Thermal magnetization of the spin-½ XY antiferromagnet in a field on the square lattice with two types of bond at T = 10

The infinite square lattice has sites A and B in each cell (x,y). With a bare letter meaning cell 0, the bonds of type 1 are the translates of A–B, A–B(−1,0) and A–B(0,−1); those of type 2 are the translates of A–B(−1,−1). Each site has Pauli matrices X, Y, Z, and H is the sum of XᵢXⱼ + YᵢYⱼ over bonds of type 1, (1/2) XᵢXⱼ + (1/2) YᵢYⱼ over bonds of type 2 and −2 Zᵢ over sites. Bound ⟨Z₁⟩, where spin 1 is on A, in any equilibrium state at temperature T = 10 that has all of H's symmetries.

Bounds are rounded outwards (lower ones down, upper ones up), unless marked "about". Gaps come from the printed numbers.

In equilibrium no local operator a can lower the free energy, which gives the energy–entropy balance ⟨a†[H,a]⟩/T ≥ ⟨a†a⟩ ln(⟨a†a⟩/⟨aa†⟩). The right side is convex, and so at least its tangent (1 + t)⟨a†a⟩ − c⟨aa†⟩ whenever c ≥ eᵗ.

Number the nearby sites 2 = B, 3 = B(−1,0), 4 = B(0,−1), 5 = B(−1,−1), 6 = A(1,0), 7 = A(0,1), 8 = A(1,1). Then [H, X₁] = −2iZ₁Y₂ − 2iZ₁Y₃ − 2iZ₁Y₄ − iZ₁Y₅ − 4iY₁ and [H, Z₁] = −2iY₁X₂ + 2iX₁Y₂ − 2iY₁X₃ + 2iX₁Y₃ − 2iY₁X₄ + 2iX₁Y₄ − iY₁X₅ + iX₁Y₅, and so on. Symmetry, with complex conjugation, reduces the averages needed below to m₁ = ⟨Z₁⟩, m₂ = ⟨X₁X₂⟩, m₃ = ⟨X₁X₃⟩ and m₄ = ⟨X₁X₅⟩. Each inequality is scaled to whole numbers.

For a lower bound:
a = X₂ + iY₂ has ⟨a†a⟩ = 2 − 2m₁, ⟨aa†⟩ = 2 + 2m₁ and ⟨a†[H,a]⟩ = −8 + 8m₁ − 4m₂ − 8m₃ − 2m₄, and with t = 1/4, c = 9/7 gives −51 + 411m₁ − 28m₂ − 56m₃ − 14m₄ ≥ 0.
As no m exceeds 1 in size, m₁ ≥ −47/411, about −0.114.

For an upper bound:
a = X₂ − iY₂ has ⟨a†a⟩ = 2 + 2m₁, ⟨aa†⟩ = 2 − 2m₁ and ⟨a†[H,a]⟩ = 8 + 8m₁ − 4m₂ − 8m₃ − 2m₄, and with t = 1, c = 11/4 gives 23 − 87m₁ − 4m₂ − 8m₃ − 2m₄ ≥ 0.
As no m exceeds 1 in size, m₁ ≤ 37/87, about 0.425.

Imposing this for every a on k connected sites, at 12 equally spaced t up to ±0.6875, with stationarity and positive density matrices on k + 1 sites, is a semidefinite program. Gaps are relative to the last interval's midpoint, 0.191.
k | shapes of k sites | unknown averages | m₁ ≥ | m₁ ≤ | gap | time
1 | 1 | 7 | −0.092 | 0.353 | 233% | 0.06 s
2 | 3 | 28 | 0.150 | 0.226 | 40% | 0.2 s
3 | 4 | 239 | 0.163 | 0.218 | 29% | 6 s

At k = 3, the range is [−1.000, 1.000] without the balance inequalities, [0.163, 0.356] with only the negative t, [0.139, 0.218] with only the positive t, and [0.163, 0.221] with four t up to ±0.5625. Leaving out stationarity changes neither end by as much as 0.001. At other temperatures, with the t spaced to suit, it is [0.048, 0.052] at T = 40, [0.092, 0.106] at T = 20, [0.228, 0.428] at T = 5 and [0.191, 0.674] at T = 5/2.